A waveguide of width 3 with one bulge

x | 0 | 6 | 8 | 10 | 12 | 16
ceiling | 3 | 2 | 3 | 4 | 2 | 0
floor | 0 | −1 | −1 | 0 | −1 | −3

Two hard walls run straight between these heights, and level beyond them. Bound the eigenvalues λₙ of −∇² below the continuum.

Bounds are rounded outwards (lower ones down, upper ones up), and all levels with the potential V are rounded down. Gaps and percentages come from the printed numbers.

The continuum's edge is π²/9 = 1.096623. A cross-section of width w costs at least V = π²/w², so the lowest level of −f″ + Vf is a lower bound. Trial states f(x) times the local transverse ground state instead see W = V + (π²(a² + ab + b²)/3 + (a − b)²/4)/w², where a and b are the floor's and ceiling's slopes. So every level of −f″ + Wf is an upper bound (Born–Huang).

x | w | a, b | Ww²
0 to 6 | 3 | −1/6, −1/6 | 37π²/36 = 10.14
6 to 8 | 3 to 4 | 0, 1/2 | 13π²/12 + 1/16 = 10.75
8 to 10 | 4 | 1/2, 1/2 | 5π²/4 = 12.34
10 to 12 | 4 to 3 | −1/2, −1 | 19π²/12 + 1/16 = 15.69
12 to 16 | 3 | −1/2, −1/2 | 5π²/4 = 12.34

At the energy edge − κ², the solution that decays on the left starts with f′/f = κ. By Sturm, a level lies lower exactly if f has a node or ends with f′/f < −κ. In unit steps, integrate with each step's least V at κ = 0.58, and with its largest W at κ = 0.22. The integration carries unrounded values.

to x | w there | least V | f′/f | largest W | f′/f
1 | 3 | 1.097 | 0.580 | 1.127 | 0.244
2 | 3 | 1.097 | 0.580 | 1.127 | 0.259
3 | 3 | 1.097 | 0.580 | 1.127 | 0.268
4 | 3 | 1.097 | 0.580 | 1.127 | 0.274
5 | 3 | 1.097 | 0.580 | 1.127 | 0.277
6 | 3 | 1.097 | 0.580 | 1.127 | 0.278
7 | 7/2 | 0.806 | 0.398 | 1.195 | 0.331
8 | 4 | 0.617 | 0.174 | 0.878 | 0.111
9 | 4 | 0.617 | 0.020 | 0.771 | −0.174
10 | 4 | 0.617 | −0.128 | 0.771 | −0.593
11 | 7/2 | 0.617 | −0.322 | 1.281 | −0.841
12 | 3 | 0.806 | −0.406 | 1.743 | −0.873
13 | 3 | 1.097 | −0.162 | 1.371 | −2.770
14 | 3 | 1.097 | 0.165 | 1.371 | node
15 | 3 | 1.097 | 0.408 | 1.371 | –
16 | 3 | 1.097 | 0.520 | 1.371 | –

The first ends above −0.58 with no node, so no level is below 0.7602. The second has a node, so λ₁ ≤ 1.049. These and finer steps give these levels, where with V only the first is a bound:

step | levels with V | with W
1 | 0.7696, 1.0787 | 1.0463
1/4 | 0.7997, 1.096454 | 0.9939
1/32 | 0.8098 | 0.9806

Cutting off a lead 1.5 widths down with a Robin wall of coefficient κ leaves a tail that costs at least its threshold minus κ². So λₙ is at least the smaller of that and the cut region's n-th level, which finite elements bound by Lehmann–Goerisch. The same functions, with tails that decay at the rate κ, give upper bounds. Binding is the edge minus the upper bound.

n | κ | lower | upper | binding/edge | gap/binding
1 | 0.4068 | 0.931078 | 0.931084 | 15.1% | 0.0036%

Neumann cuts at x = 0 and 16 leave level 2 at or above 1.163, so exactly one level lies below the edge. Of the binding energy of λ₁, in steps of 1/32, V gives 173%, and W gives 70%.